A sum of squares for a compass model on a graph of six sites and six bonds

Each site has a spin ½ with Pauli matrices X, Y, Z, and a string is a product of these. Enclose the lowest eigenvalue E₀ of
  (a) H = Z₁Z₂ + X₂X₃ + X₃X₄ + Z₃Z₅ + Y₄Y₅ + X₅X₆
  (b) H = 3Z₁Z₂ + X₂X₃ + 3Z₃Z₄ + Y₃Y₅ + X₄X₅ + 2Z₅Z₆
  (c) H = −Z₁Z₂ − X₂X₃ − Z₃Z₄ − Y₃Y₅ − X₄X₅ − X₅X₆

Bounds are rounded outwards (lower ones down, upper ones up). Unless stated otherwise, percentages come from the rounded numbers as printed.

(a) Giving each term its own lowest eigenvalue, E₀ ≥ −6. The aim is to write the energy as a constant plus squares A†A, whose means cannot be negative. In A†A, two strings with real coefficients leave a cross term only if they commute, and a relative factor i reverses that. Take
  A₁ = 3 + 9Z₃Z₅ + iZ₁Y₂X₃ − 4iZ₃Y₄X₅ + 4iY₃X₄Z₅ + 4iZ₃Y₅X₆
    A₁†A₁ = 139 + 54Z₃Z₅ − 18Z₁Y₂Y₃Z₅ + 72Y₄Y₅ + 72X₃X₄ + 72X₅X₆ + 32X₃X₄X₅X₆
  A₂ = 4X₂ + 3X₃ − 3iZ₁Y₂ − iY₃Z₅
    A₂†A₂ = 35 + 24X₂X₃ + 24Z₁Z₂ + 6Z₃Z₅ + 6Z₁Y₂Y₃Z₅
Let W = A₁†A₁ + 3A₂†A₂, and compare it with the energy term by term:
operator | coefficient in W | in 72H
Z₁Z₂ | 3·24 = 72 | 72
X₂X₃ | 3·24 = 72 | 72
X₃X₄ | 72 | 72
Z₃Z₅ | 54 + 3·6 = 72 | 72
Y₄Y₅ | 72 | 72
X₅X₆ | 72 | 72
Z₁Y₂Y₃Z₅ | −18 + 3·6 = 0 | 0
X₃X₄X₅X₆ | 32 | 0
1 | 139 + 3·35 = 244 | 0
So 72H = W − 244 − 32X₃X₄X₅X₆. As ⟨W⟩ ≥ 0 and no string's mean exceeds 1 in size, E₀ ≥ (−244 − 32)/72 = −23/6 ≥ −3.8334.

For an upper bound, take these blocks side by side (unnormalized, with Z = 1 on ↑):
  2|↑↑⟩ + 5|↑↓⟩ on sites 1 and 2, with ⟨X₂⟩ = 20/29, ⟨Z₁Z₂⟩ = −21/29
  5|↑↑↑⟩ + 4|↑↑↓⟩ + 3|↑↓↑⟩ + 7|↑↓↓⟩ − 7|↓↑↑⟩ − 3|↓↑↓⟩ − 4|↓↓↑⟩ − 5|↓↓↓⟩ on sites 3, 4 and 5, with ⟨X₃⟩ = −94/99, ⟨X₅⟩ = 82/99, ⟨X₃X₄⟩ = −82/99, ⟨Z₃Z₅⟩ = −31/99, ⟨Y₄Y₅⟩ = −46/99
  |↑⟩ − |↓⟩ on site 6, with ⟨X₆⟩ = −1
A term's mean is the product of its parts' means in the blocks. This gives ⟨H⟩ = −21/29 + (20/29)·(−94/99) − 82/99 − 31/99 − 46/99 + (82/99)·(−1) ≤ −3.8133.

Hence −3.8334 ≤ E₀ ≤ −3.8133, a gap of 0.53% of the trial energy's depth below the spectrum's mean (at 0). Numerically (uncertified) E₀ ≈ −3.8253, so the upper bound has 60% of the slack. Of the unrounded lower bound's slack in the ground state, in shares rounded to add up, the squares in turn hold 61%, 39%, and the leftover terms 0%.

(b) Term by term, E₀ ≥ −11. Take
  A₁ = 5 + 3Z₃Z₄ + Y₃Y₅ + X₄X₅ + 2Z₅Z₆
    A₁² = 40 + 30Z₃Z₄ + 10Y₃Y₅ + 10X₄X₅ + 20Z₅Z₆ + 12Z₃Z₄Z₅Z₆
  A₂ = 3X₂ + X₃ − 3iZ₁Y₂
    A₂†A₂ = 19 + 6X₂X₃ + 18Z₁Z₂
Let W = 3A₁² + 5A₂†A₂:
operator | in W | in 30H
Z₁Z₂ | 5·18 = 90 | 90
X₂X₃ | 5·6 = 30 | 30
Z₃Z₄ | 3·30 = 90 | 90
Y₃Y₅ | 3·10 = 30 | 30
X₄X₅ | 3·10 = 30 | 30
Z₅Z₆ | 3·20 = 60 | 60
Z₃Z₄Z₅Z₆ | 3·12 = 36 | 0
1 | 3·40 + 5·19 = 215 | 0
So 30H = W − 215 − 36Z₃Z₄Z₅Z₆. Thus E₀ ≥ (−215 − 36)/30 = −251/30 ≥ −8.3667.

For an upper bound, start from the uniform mixture with Z₁Z₂ = Z₃Z₄ = Z₅Z₆ = −1. With c = cos θ and s = sin θ, U = exp(iθG/2) has U†PU = cP + i·sPG if P anticommutes with G. Apply U in turn for
  G = X₄Y₅Z₆, c₁ = 40/41, s₁ = −9/41
  G = Y₃X₅Z₆, c₂ = 40/41, s₂ = 9/41
  G = Z₁Y₂X₃, c₃ = 40/41, s₃ = −9/41
Only products of the fixed strings have nonzero means in the starting state, so ⟨Z₁Z₂⟩ = −c₃ = −40/41, ⟨X₂X₃⟩ = s₃ = −9/41, ⟨Z₃Z₄⟩ = −c₁c₂c₃ = −64000/68921, ⟨Y₃Y₅⟩ = −c₁s₂c₃ = −14400/68921, ⟨X₄X₅⟩ = s₁ = −9/41, ⟨Z₅Z₆⟩ = −c₁c₂ = −1600/1681. This gives ⟨H⟩ = 3·(−40/41) − 9/41 + 3·(−64000/68921) − 14400/68921 − 9/41 + 2·(−1600/1681) ≤ −8.2642.

Hence −8.3667 ≤ E₀ ≤ −8.2642, a gap of 1.2% of the trial energy's depth below the spectrum's mean (at 0). Numerically E₀ ≈ −8.2792, so the lower bound has 85% of the slack. The squares hold 31%, 50%, and the leftover terms 19%.

(c) Term by term, E₀ ≥ −6. Take
  A₁ = 5 − 4Z₁Z₂ − 4X₂X₃ − iX₂Y₃Z₄ + iX₂Z₃Y₅
    A₁†A₁ = 59 − 40Z₁Z₂ − 40X₂X₃ − 8Z₁Y₂Y₃Z₄ + 8Z₁Y₂Z₃Y₅ − 8Z₃Z₄ − 8Y₃Y₅
  A₂ = 4 − 12Y₃Y₅ + iZ₁Y₂X₃ − 10iY₃Z₅X₆
    A₂†A₂ = 261 − 96Y₃Y₅ − 24Z₁Y₂Z₃Y₅ − 240X₅X₆
  A₃ = 4 − 6Z₃Z₄ − 3Y₃Y₅ + iZ₁Y₂X₃ + 4iZ₃Y₄X₅ − 2iY₃X₄Z₅
    A₃†A₃ = 82 − 48Z₃Z₄ − 24Y₃Y₅ + 12Z₁Y₂Y₃Z₄ − 60X₄X₅ − 6Z₁Y₂Z₃Y₅
Let W = 6A₁†A₁ + A₂†A₂ + 4A₃†A₃:
operator | in W | in 240H
Z₁Z₂ | 6·(−40) = −240 | −240
X₂X₃ | 6·(−40) = −240 | −240
Z₃Z₄ | 6·(−8) + 4·(−48) = −240 | −240
Y₃Y₅ | 6·(−8) − 96 + 4·(−24) = −240 | −240
X₄X₅ | 4·(−60) = −240 | −240
X₅X₆ | −240 | −240
Z₁Y₂Y₃Z₄ | 6·(−8) + 4·12 = 0 | 0
Z₁Y₂Z₃Y₅ | 6·8 − 24 + 4·(−6) = 0 | 0
1 | 6·59 + 261 + 4·82 = 943 | 0
So 240H = W − 943. As ⟨W⟩ ≥ 0, E₀ ≥ −943/240 ≥ −3.9292.

For an upper bound, take these blocks side by side:
  3|↑↑⟩ − |↑↓⟩ on sites 1 and 2, with ⟨X₂⟩ = −3/5, ⟨Z₁Z₂⟩ = 4/5
  5|↑↑↑⟩ − 6|↑↑↓⟩ − 2|↑↓↑⟩ + 4|↑↓↓⟩ − 4|↓↑↑⟩ + 2|↓↑↓⟩ + 6|↓↓↑⟩ − 5|↓↓↓⟩ on sites 3, 4 and 5, with ⟨X₃⟩ = −64/81, ⟨X₅⟩ = −76/81, ⟨Y₃Y₅⟩ = 28/81, ⟨Z₃Z₄⟩ = 41/81, ⟨X₄X₅⟩ = 64/81
  |↑⟩ − |↓⟩ on site 6, with ⟨X₆⟩ = −1
This gives ⟨H⟩ = −4/5 − (−3/5)·(−64/81) − 41/81 − 28/81 − 64/81 − (−76/81)·(−1) = −1561/405 ≤ −3.8543.

Hence −3.9292 ≤ E₀ ≤ −3.8543, a gap of 1.9% of the trial energy's depth below the spectrum's mean (at 0). Numerically E₀ ≈ −3.9048, so the upper bound has 67% of the slack. The squares hold 31%, 28%, 41%.